A Peierls distortion of the infinite-U Hubbard model on the diamond chain at n = 2/3

Spin-½ electrons move on an infinite one-dimensional lattice with sites A, B and C in each cell, and the operators c are projected so that no site is doubly occupied. Each cell's bonds, with the far end's cell offset in brackets, are A–B, A–C, B–A(1), C–A(1). Coordination numbers are 4 for A, and 2 for B and C.

  H = −Σ_bonds t T_ij,

with T_ij = Σ_σ (c†_iσ c_jσ + h.c.) and n_i = n_i↑ + n_i↓. Here t = 1. There are n = 2/3 electrons per site, or 2 per cell, and e is the ground-state energy per site. A static distortion multiplies t by 1 + u on A–B and A–C, and by 1 − u on B–A(1) and C–A(1), at an elastic cost Ku² per site, with |u| ≤ 1. For which K does the minimum of Φ = e(u) + Ku² provably lie at u ≠ 0, and where?

Bounds on e, Φ and |u| are rounded outwards (lower ones down, upper ones up), and the limits on K down. Gaps come from the printed numbers.

Lower bounds come from Anderson's argument. In a symmetry-averaged state equivalent terms have equal means, so one cell of H − μ Σ n_i has the same mean as any cluster operator h with the same total coefficient for each type of term. That mean is at least the lowest level of h over all particle numbers. The equivalent sites are B ~ C. At u ≠ 0 only the symmetries that keep the distortion count, so some types split. The coefficients are optimized on the sites A0 B0 C0 A1 B1, and then on A0 B0 C0 A1 B1 C1 A2 B2 C2 A3, there with T_ij and S_i·S_j allowed on further pairs (S_i the spin at i), in 19 s a point. Sites are named by position, so B1 is site B of cell 1. Upper bounds are from matrix-product states of bond dimension up to 56. The gap between the two is given relative to the energy 0.6735 that the undistorted trial state gains over uncorrelated sites, filled at random. These have energy 0.

At u = 0, with sites numbered from 1 as listed, the coefficients on five sites, at μ = 1.23, round to
  h = −1.47(T_12 + T_13)/2 − 2.09(T_24 + T_34)/2 − 0.44 T_45 − 0.53 n_1 − 0.7 n_4 − 2.4(n_2 + n_3)/2 − 0.06 n_5.
With 0, 1, 2, … electrons the lowest levels are about 0.00, −2.77, −4.45, −4.668, −4.669, −3.69. The proved minimum gives e ≥ [−4.6691 + 1.23 × 2]/3 ≥ −0.7364. A separate certificate, not shown, has less rounded coefficients, and its own minimum over all particle numbers gives −0.7359.

At u = 0.5, the coefficients on five sites, at μ = 1.49, round to
  h = −2.77(T_12 + T_13)/2 − 0.23 T_45 − (T_24 + T_34)/2 − 1.26 n_1 − 0.23 n_4 − 2.88(n_2 + n_3)/2 − 0.1 n_5.
The levels are about 0.00, −3.40, −5.08, −5.329, −5.327, −4.47. The proved minimum gives e ≥ [−5.3294 + 1.49 × 2]/3 ≥ −0.7832. A separate certificate with less rounded coefficients gives −0.7830.

The table's other lower bounds, including all those on 10 sites, come from separate certificates that are not shown. Unless stated otherwise, what follows uses the better lower bound in each row.
u | lower bound, 5 sites | lower bound, 10 sites | upper bound | gap
0 | −0.7359 | −0.6769 | −0.6735 | 0.50%
0.1 | −0.7392 | −0.6798 | – | –
0.2 | −0.7451 | −0.6885 | −0.6858 | 0.40%
0.3 | −0.7543 | −0.7030 | −0.7010 | 0.30%
0.4 | −0.7667 | −0.7231 | −0.7219 | 0.18%
0.5 | −0.7830 | −0.7488 | −0.7481 | 0.10%
0.6 | −0.8035 | −0.7796 | −0.7792 | 0.059%
0.8 | −0.8608 | −0.8543 | −0.8541 | 0.030%
1 | −0.9429 | −0.9429 | – | –

The lattice distorts if some trial state has Φ below the lower bound at u = 0:
  u = 0.2: (−0.6769 + 0.6858)/0.2² proves it for K < 0.222
  u = 0.3: (−0.6769 + 0.7010)/0.3² proves it for K < 0.267
  u = 0.4: (−0.6769 + 0.7219)/0.4² proves it for K < 0.281
  u = 0.5: (−0.6769 + 0.7481)/0.5² proves it for K < 0.284
  u = 0.6: (−0.6769 + 0.7792)/0.6² proves it for K < 0.284
  u = 0.8: (−0.6769 + 0.8541)/0.8² proves it for K < 0.276
So u ≠ 0 for every K < 0.284. The bound from five sites would reach K < 0.184. If the trial energy at u = 0 were exact, the limit would be 0.307.

A symmetry reverses u, and e is concave in u since H is linear in it. So between grid points e lies above the chords of the lower bounds. At K = 0.23 the best trial state has Φ ≤ −0.8541 + 0.23 × 0.8² ≤ −0.7069.
range of u | slope of the chord | Φ is at least | verdict
0 to 0.1 | −0.029 | −0.6779 | excluded
0.1 to 0.2 | −0.087 | −0.6794 | excluded
0.2 to 0.3 | −0.145 | −0.6823 | excluded
0.3 to 0.4 | −0.201 | −0.6863 | excluded
0.4 to 0.5 | −0.257 | −0.6913 | excluded
0.5 to 0.6 | −0.308 | −0.6968 | excluded
0.6 to 0.8 | −0.3735 | −0.7071 | possible
0.8 to 1 | −0.443 | −0.7133 | possible
Solving for the crossings, and rounding outwards, leaves 0.78 ≤ |u| ≤ 1.

At K = 0.16, u = 0.8 gives Φ ≤ −0.7517, which leaves 0.79 ≤ |u| ≤ 1. At K = 0.5, u = 0 gives Φ ≤ −0.6735, which leaves |u| ≤ 0.14. At K = 1, u = 0 gives Φ ≤ −0.6735, which leaves |u| ≤ 0.08.